A ground-state mean from energy bounds: the transverse-field Ising model on an open chain of five sites

Each site has a spin ½ with Pauli matrices X, Y, Z, and a string is a product of these. Enclose ⟨O⟩ in any ground state, for
  (a) H = −4Z₁Z₂ − Z₂Z₃ − Z₃Z₄ − 4Z₄Z₅ − 3X₁ − 5X₂ − 4X₃ − 5X₄ − 3X₅
    O = Z₁Z₂ + Z₂Z₃ + Z₃Z₄ + Z₄Z₅
  (b) H = 2Z₁Z₂ + 2Z₂Z₃ + 2Z₃Z₄ + 2Z₄Z₅ − 5X₁ − X₂ − 5X₃ − X₄ − 5X₅
    O = −Z₁Z₂ − Z₂Z₃ − Z₃Z₄ − Z₄Z₅

Bounds are rounded outwards (lower ones down, upper ones up). Percentages come from the rounded numbers as printed.

(a) For an upper bound, take these blocks side by side (unnormalized, with Z = 1 on ↑):
  7|↑↑↑⟩ + 6|↑↑↓⟩ + 4|↑↓↑⟩ + 4|↑↓↓⟩ + 4|↓↑↑⟩ + 4|↓↑↓⟩ + 6|↓↓↑⟩ + 7|↓↓↓⟩ on sites 1, 2 and 3, with ⟨X₁⟩ = ⟨X₂⟩ = 8/9, ⟨X₃⟩ = 116/117, ⟨Z₃⟩ = 0, ⟨Z₁Z₂⟩ = 53/117, ⟨Z₂Z₃⟩ = 1/9
  3|↑↑⟩ + 2|↑↓⟩ + 2|↓↑⟩ + 3|↓↓⟩ on sites 4 and 5, with ⟨X₄⟩ = ⟨X₅⟩ = 12/13, ⟨Z₄⟩ = 0, ⟨Z₄Z₅⟩ = 5/13
A term's mean is the product of its parts' means in the blocks. This gives ⟨H⟩ = −4·(53/117) − 1/9 − 4·(5/13) − 3·(8/9) − 5·(8/9) − 4·(116/117) − 5·(12/13) − 3·(12/13) = −285/13 ≤ −21.9230.

If K = H + λO has ⟨K⟩ ≥ L in every state, then in a ground state λ⟨O⟩ is at least L minus the trial energy.

For λ = 1, K = −3Z₁Z₂ − 3Z₄Z₅ − 3X₁ − 5X₂ − 4X₃ − 5X₄ − 3X₅. On any set of mutually anticommuting strings P, Σ⟨P⟩² ≤ 1, because the operator Σ⟨P⟩P has the mean Σ⟨P⟩² and squares to that same number. These inequalities can be added with weights. The weighted sets
  3 × {Z₁Z₂, X₁}
  5 × {Z₁Z₂, X₂}
  4 × {X₃}
  5 × {Z₄Z₅, X₄}
  3 × {Z₄Z₅, X₅}
add up to 8⟨Z₁Z₂⟩² + 8⟨Z₄Z₅⟩² + 3⟨X₁⟩² + 5⟨X₂⟩² + 4⟨X₃⟩² + 5⟨X₄⟩² + 3⟨X₅⟩² ≤ 20. By Cauchy–Schwarz, with each squared coupling divided by its coefficient in that sum,
  ⟨K⟩² ≤ 20·(9/8 + 9/8 + 9/3 + 25/5 + 16/4 + 25/5 + 9/3) = 445,
so ⟨O⟩ ≥ (−√445 + 21.923) ≥ 0.827.

For λ = −3/2, K = −(11/2)Z₁Z₂ − (5/2)Z₂Z₃ − (5/2)Z₃Z₄ − (11/2)Z₄Z₅ − 3X₁ − 5X₂ − 4X₃ − 5X₄ − 3X₅. The weighted sets
  3 × {Z₁Z₂, X₁}
  4 × {Z₁Z₂, X₂}
  1 × {Z₂Z₃, X₂}
  2 × {Z₂Z₃, X₃}
  2 × {Z₃Z₄, X₃}
  1 × {Z₃Z₄, X₄}
  4 × {Z₄Z₅, X₄}
  3 × {Z₄Z₅, X₅}
add up to 7⟨Z₁Z₂⟩² + 3⟨Z₂Z₃⟩² + 3⟨Z₃Z₄⟩² + 7⟨Z₄Z₅⟩² + 3⟨X₁⟩² + 5⟨X₂⟩² + 4⟨X₃⟩² + 5⟨X₄⟩² + 3⟨X₅⟩² ≤ 20. By Cauchy–Schwarz,
  ⟨K⟩² ≤ 20·((121/4)/7 + (25/4)/3 + (25/4)/3 + (121/4)/7 + 9/3 + 25/5 + 16/4 + 25/5 + 9/3) = 13780/21,
so ⟨O⟩ ≤ (√(13780/21) − 21.923)/(3/2) ≤ 2.463.

Hence 0.827 ≤ ⟨O⟩ ≤ 2.463, which is 20% of [−4, 4]. Numerically (uncertified) ⟨O⟩ ≈ 1.156.

(b) For an upper bound, start from the state with X₁ = X₂ = X₃ = X₄ = X₅ = 1. With c = cos θ and s = sin θ, U = exp(iθG/2) has U†PU = cP + i·sPG if P anticommutes with G. Apply U in turn for
  G = Y₁Z₂, c₁ = 24/25, s₁ = −7/25
  G = Z₂Y₃, c₂ = 24/25, s₂ = −7/25
  G = Z₃Y₄, c₃ = 24/25, s₃ = −7/25
  G = Z₄Y₅, c₄ = 24/25, s₄ = −7/25
Only products of the fixed strings have nonzero means in the starting state, so ⟨Z₁Z₂⟩ = s₁ = −7/25, ⟨Z₂Z₃⟩ = s₂ = −7/25, ⟨Z₃Z₄⟩ = s₃ = −7/25, ⟨Z₄Z₅⟩ = s₄ = −7/25, ⟨X₁⟩ = c₁ = 24/25, ⟨X₂⟩ = c₁c₂ = 576/625, ⟨X₃⟩ = c₂c₃ = 576/625, ⟨X₄⟩ = c₃c₄ = 576/625, ⟨X₅⟩ = c₄ = 24/25. This gives ⟨H⟩ = 2·(−7/25) + 2·(−7/25) + 2·(−7/25) + 2·(−7/25) − 5·(24/25) − 576/625 − 5·(576/625) − 576/625 − 5·(24/25) = −18.2912.

For λ = 1, K = Z₁Z₂ + Z₂Z₃ + Z₃Z₄ + Z₄Z₅ − 5X₁ − X₂ − 5X₃ − X₄ − 5X₅. The weighted sets
  10 × {Z₁Z₂, X₁}
  2 × {Z₂Z₃, X₂}
  5 × {Z₂Z₃, X₃}
  5 × {Z₃Z₄, X₃}
  2 × {Z₃Z₄, X₄}
  10 × {Z₄Z₅, X₅}
add up to 10⟨Z₁Z₂⟩² + 7⟨Z₂Z₃⟩² + 7⟨Z₃Z₄⟩² + 10⟨Z₄Z₅⟩² + 10⟨X₁⟩² + 2⟨X₂⟩² + 10⟨X₃⟩² + 2⟨X₄⟩² + 10⟨X₅⟩² ≤ 34. By Cauchy–Schwarz,
  ⟨K⟩² ≤ 34·(1/10 + 1/7 + 1/7 + 1/10 + 25/10 + 1/2 + 25/10 + 1/2 + 25/10) = 10693/35,
so ⟨O⟩ ≥ (−√(10693/35) + 18.2912) ≥ 0.812.

For λ = −3/2, K = (7/2)Z₁Z₂ + (7/2)Z₂Z₃ + (7/2)Z₃Z₄ + (7/2)Z₄Z₅ − 5X₁ − X₂ − 5X₃ − X₄ − 5X₅. The weighted sets
  5 × {Z₁Z₂, X₁}
  1 × {Z₂Z₃, X₂}
  3 × {Z₂Z₃, X₃}
  3 × {Z₃Z₄, X₃}
  1 × {Z₃Z₄, X₄}
  5 × {Z₄Z₅, X₅}
add up to 5⟨Z₁Z₂⟩² + 4⟨Z₂Z₃⟩² + 4⟨Z₃Z₄⟩² + 5⟨Z₄Z₅⟩² + 5⟨X₁⟩² + ⟨X₂⟩² + 6⟨X₃⟩² + ⟨X₄⟩² + 5⟨X₅⟩² ≤ 18. By Cauchy–Schwarz,
  ⟨K⟩² ≤ 18·((49/4)/5 + (49/4)/4 + (49/4)/4 + (49/4)/5 + 25/5 + 1 + 25/6 + 1 + 25/5) = 9789/20,
so ⟨O⟩ ≤ (√(9789/20) − 18.2912)/(3/2) ≤ 2.555.

Hence 0.812 ≤ ⟨O⟩ ≤ 2.555, which is 22% of [−4, 4]. Numerically ⟨O⟩ ≈ 1.432.